A bulk donor with Rashba coupling, in a Zeeman field

In effective atomic units, H = ½p² + 0.2(σ_xp_y − σ_yp_x) − 0.2σ_z − 1/r, with Pauli matrices σ. Enclose E, the lowest level with J_z = L_z + σ_z/2 = −3/2 and even parity in z, in the 3D continuum.

Bounds, including intermediate ones, are rounded outwards (lower ones down, upper ones up). Gaps and percentages come from the printed numbers.

Without the attraction, H₀ has the lowest band ½p² − √((0.2p_y)² + (0.2p_x)² + 0.2²). At its minimum the spin lies along the field, and the energy is E₀ = −0.2.

Absorbing the coupling into a matrix gauge field costs at most (0.04 + 0.04)/2, so the diamagnetic inequality gives E ≥ −0.5 − 0.04 − 0.2 = −0.74. Giving 0.41p² to the attraction puts its lowest level in this sector, n = 2, at −0.125/0.82. Then the band of H₀ − 0.41p² starts at −0.2²/0.36 − 0.18·0.2²/0.08 = −181/900. Together, E ≥ −0.35356. From above, the trial function r e^(−λr) with nℓ, m, spin = 2p, −1, ↓ has ⟨H⟩ = 0.5λ² − 0.5λ + 0.2, and λ = 0.5 gives E ≤ 0.075.

To prove E ≥ ε, show that H − ε has no negative eigenvalue. For a share t of the kinetic energy, write H − ε = [t(p² + λ²)/2 − 1/r] + W. The bracket is diagonal in the Sturmians, which are Coulomb functions with the common exponent λ and ⟨1/r⟩ = 1. Its entries are tλn − 1, with n = radial nodes + ℓ + 1, so only the first few are negative. If W ≥ 0, then W ≥ WP(PWP)⁻¹PW for any projector P (Aronszajn), and with P on a few Sturmians that leaves a finite matrix. For one function φ, with w = ⟨s, Wφ⟩ on each Sturmian s, the determinant changes sign, so that one negative eigenvalue is lifted, if ⟨φ, Wφ⟩ + Σw²/(tλn − 1) < 0. Sturmians left out of a table have w = 0.

Take t = 0.81, λ = 0.45 and ε = −0.283. Then the band of H₀ − 0.405p² starts at −0.2²/0.38 − 0.19·0.2²/0.08 ≥ −0.20027. That is at least ε + tλ²/2 = −0.2009875, so W ≥ 0. For the single Sturmian φ with nℓ, m, spin = 2p, −1, ↓,
  Wφ = [0.171/r + 0.18175 + 0.2(σ_xp_y − σ_yp_x) − 0.2σ_z]φ.
The table has each operator's element between s and φ at λ = 1. By scaling, w is their sum with the weights 0.18175/0.45 ≈ 0.40389, 0.2 and −0.2/0.45 ≈ −0.44444, plus 0.171 for s = φ.
s (nℓ, m, spin) | overlap | σ_xp_y − σ_yp_x | σ_z | w | tλn − 1 | w²/(tλn − 1)
2p, −1, ↓ | 2 | 0 | −2 | 1.868 | −0.271 | −12.88
3p, −1, ↓ | −1 | 0 | 1 | −0.8483 | 0.0935 | 7.696
3d, −2, ↑ | 0 | −2 | 0 | −0.4000 | 0.0935 | 1.711
The last column and ⟨φ, Wφ⟩ = 1.868 add up to −1.6 < 0. That lifts the bracket's only negative entry, so E ≥ −0.283.

Now P takes all Sturmians with n ≤ N. The upper bound is Rayleigh–Ritz's in the same shells, with its own λ, and both are checked in interval arithmetic.
N | functions | λ | t | lower | upper | gap/binding | seconds, given λ
2 | 1 | 0.45 | 0.81 | −0.283 | 0.08 | 5.3 | 0.009
3 | 3 | 0.4 | 0.838 | −0.2718 | −0.26816 | 0.053 | 0.01
4 | 6 | 0.45 | 0.68 | −0.26919 | −0.26892 | 0.0039 | 0.009
6 | 15 | 0.5 | 0.55 | −0.26904219 | −0.26904115 | 1.5e-5 | 0.009
8 | 28 | 0.5 | 0.55 | −0.2690417329 | −0.2690417291 | 5.5e-8 | 0.01
The binding energy obeys 0.0690417291 ≤ E₀ − E ≤ 0.0690417329, and relative gaps use its lower end. The earlier lower bounds fall short of the best upper one by 682% (diamagnetic inequality), 122% (shared kinetic energy) and 20% (one-function projection).

Perturbation theory from −1/8 adds 0.2 at first order, and −0.08 (ℓ = 2) at second order. Its total, −0.005, is above the best upper bound by 382% of the binding energy.

Keeping only the lowest angular momenta, at N = 6 and the same λ, with t searched afresh:
max ℓ | its weight in ψ at N = 8 (uncertified) | lower | upper
1 | 0.04285 | −0.287 | 0.08
2 | 0.95389 | −0.2767 | −0.26818
3 | 0.00204 | −0.269138 | −0.268954
4 | 0.00122 | −0.269057 | −0.2690389

The best Ritz function's moments (uncertified), with the first trial's in brackets, are ⟨1/r⟩ ≈ 0.142 (0.250), ⟨r⟩ ≈ 8.36 (5.00), ⟨σ_xp_y − σ_yp_x⟩ ≈ −0.158 (0) and ⟨σ_z⟩ ≈ 0.910 (−1.00).

Other levels, bounded the same way:
sector | level | lower | upper | level − E ≥ | ≤
J_z = 1/2, even in z | 1 | −0.723003 | −0.722998 | −0.453962 | −0.453956
J_z = −1/2, even in z | 1 | −0.417764 | −0.417763 | −0.148723 | −0.148721
J_z = 3/2, even in z | 1 | −0.341078 | −0.341077 | −0.072037 | −0.072035

The sector's lowest level of H + gσ_z is concave in g, and its slope is the mean ⟨σ_z⟩. So the chords between lower bounds at ±g and E ≤ −0.2690417291 enclose that mean.
g | lower at g | lower at −g | mean ≥ | ≤
0.06 | −0.2174215355 | −0.3251387862 | 0.860 | 0.935
0.006 | −0.2636012634 | −0.2745223936 | 0.9067 | 0.9135
0.0006 | −0.2684958086 | −0.2695880587 | 0.90986 | 0.91055